A one-dimensional complex A₃B₂ with contact forces

The real line holds three bosons A of mass 1 and charge −1 and two bosons B of mass 5 and charge 2. H = Σpᵢ²/2mᵢ + Σgᵢⱼδ(xᵢ − xⱼ) over ten pairs (ħ = 1), with the charges' products g(AA) = 1, g(AB) = −2 and g(BB) = 4. Is A₃B₂ stable, and where is the bottom E of its spectrum?

Decimal bounds are rounded outwards (lower ones down, upper ones up). Percentages come from the printed bounds.

A pair of reduced mass μ has the cusp exp(−κ|x|), with κ = −μg: κ(AA) = −1 × 1/2 = −1/2, κ(AB) = 2 × 5/6 = 5/3 and κ(BB) = −4 × 5/2 = −10. So AB is bound at −½ × 5/3 × 2 = −5/3.

Hall–Post: the internal kinetic energy is the sum of the pairs' relative ones with weights (mᵢ + mⱼ)/13, and each weight divides that pair's energy. Dropping the AA and BB repulsion leaves E ≥ −6 × (5/3)/(6/13) = −65/3 ≥ −21.6667.

Barta: E is at least the least Hψ/ψ of any positive ψ. The product ψ of the ten cusps cancels every δ, and decays in each gap at the rate a = Σκ of the pairs spanning it. With vᵢ = −∂ᵢ ln ψ/mᵢ, the six orderings up to reflection have
ordering | a | v | Hψ/ψ = −Σ½mv²
AAABB | 7/3, 17/3, 10, −5 | −7/3, −10/3, −13/3, 3, −1 | −49/18 − 50/9 − 169/18 − 45/2 − 5/2 = −128/3
AABAB | 7/3, 17/3, −6, −5 | −7/3, −10/3, 7/3, −1, −1 | −49/18 − 50/9 − 245/18 − 1/2 − 5/2 = −224/9
AABBA | 7/3, 17/3, −6, 7/3 | −7/3, −10/3, 7/3, −5/3, 7/3 | −49/18 − 50/9 − 245/18 − 125/18 − 49/18 = −284/9
ABAAB | 7/3, −6, −6, −5 | −7/3, 5/3, 0, −1, −1 | −49/18 − 125/18 − 1/2 − 5/2 = −38/3
ABABA | 7/3, −6, −6, 7/3 | −7/3, 5/3, 0, −5/3, 7/3 | −49/18 − 125/18 − 125/18 − 49/18 = −58/3
BAAAB | −5, −6, −6, −5 | 1, 1, 0, −1, −1 | −5/2 − 1/2 − 1/2 − 5/2 = −6
The least value, in AAABB, proves E ≥ −128/3 ≥ −42.6667. The rate between AB and A₂B is −6, so ψ is not normalizable and is no trial state.

The v need not be a gradient. Squaring ∂ᵢ + mᵢvᵢ proves E ≥ −max Σ½mv² whenever the separation speeds of two neighbours, before and after their exchange, add up to at least −2g: −2 for AA, 4 for AB and −8 for BB. The optimum rounds to this, with v reversed and negated in mirror images.
ordering | v | Σ½mv²
AAABB | −0.86, −1.86, −2.86, 1.12, 0 | 9.3254
AABAB | −1.91, −2.91, −0.15, −0.13, 1.14 | 9.3718
AABBA | −1.56, −2.56, 0.83, −0.45, 2.28 | 9.3213
ABAAB | −2.5, −0.79, 0.45, −0.55, 1.32 | 9.29375
ABABA | −2.74, −0.61, 0, 0.61, 2.74 | 9.3681
BAAAB | −1.29, 1, 0, −1, 1.29 | 9.3205
In AABBA, for instance, AA has 2 × (−1) = −2, AB has 3.39 + 0.61 = 4 with ABABA, BB has 2 × (−1.28) = −2.56 and BA has 2.73 + 1.27 = 4 with AABAB. Hence E ≥ −9.3718.

For an upper bound, let the rate in a gap depend freely on the two groups that it separates: a = 2.1 for A–A₂B₂, 2.9 for B–A₃B, 4.9 for A₂–AB₂, 1.9 for AB–A₂B and 8.6 for B₂–A₃.
ordering | probability | v | Σ½mv² | contacts Σga
AAABB | 0.0280 | −2.1, −2.8, −3.7, 1.14, 0.58 | 17.06 | 2.1 + 4.9 − 17.2 + 11.6 = 1.4
AABAB | 0.1267 | −2.1, −2.8, 0.6, −1, 0.58 | 8.366 | 2.1 − 9.8 − 3.8 − 5.8 = −17.3
AABBA | 0.1749 | −2.1, −2.8, 0.6, −0.04, 2.1 | 9.234 | 2.1 − 9.8 + 7.6 − 4.2 = −4.3
ABAAB | 0.3266 | −2.1, 0.04, 0, −1, 0.58 | 3.550 | −4.2 − 3.8 + 1.9 − 5.8 = −11.9
ABABA | 0.2255 | −2.1, 0.04, 0, −0.04, 2.1 | 4.418 | −4.2 − 3.8 − 3.8 − 4.2 = −16
BAAAB | 0.1183 | −0.58, 1, 0, −1, 0.58 | 2.682 | −5.8 + 1.9 + 1.9 − 5.8 = −7.8
The unrounded entries give E ≤ −5.6969, and sums of 3, 8 and 24 such functions, with identical particles told apart and then symmetrized, give −5.7944, −6.4855 and −6.6798 (7.9 s).

Against E ≤ −6.6798, relative gaps are 224% for Hall–Post, 539% for Barta and 40% for the unrounded v, whose bound is −9.3334 (20 ms). Dropping the AA repulsion lowers that to −12.503. Dropping the BB repulsion lowers that to −10.611.

The same bound on the fragments gives thresholds of at least −7.0839 for A + A₂B₂, at least −4.3738 for AB + A₂B, at least −4.0145 for A₂ + AB₂, at least −3.3480 for B + A₃B and 0 for B₂ + A₃. The upper bound is not below the value for A + A₂B₂, so stability is left open.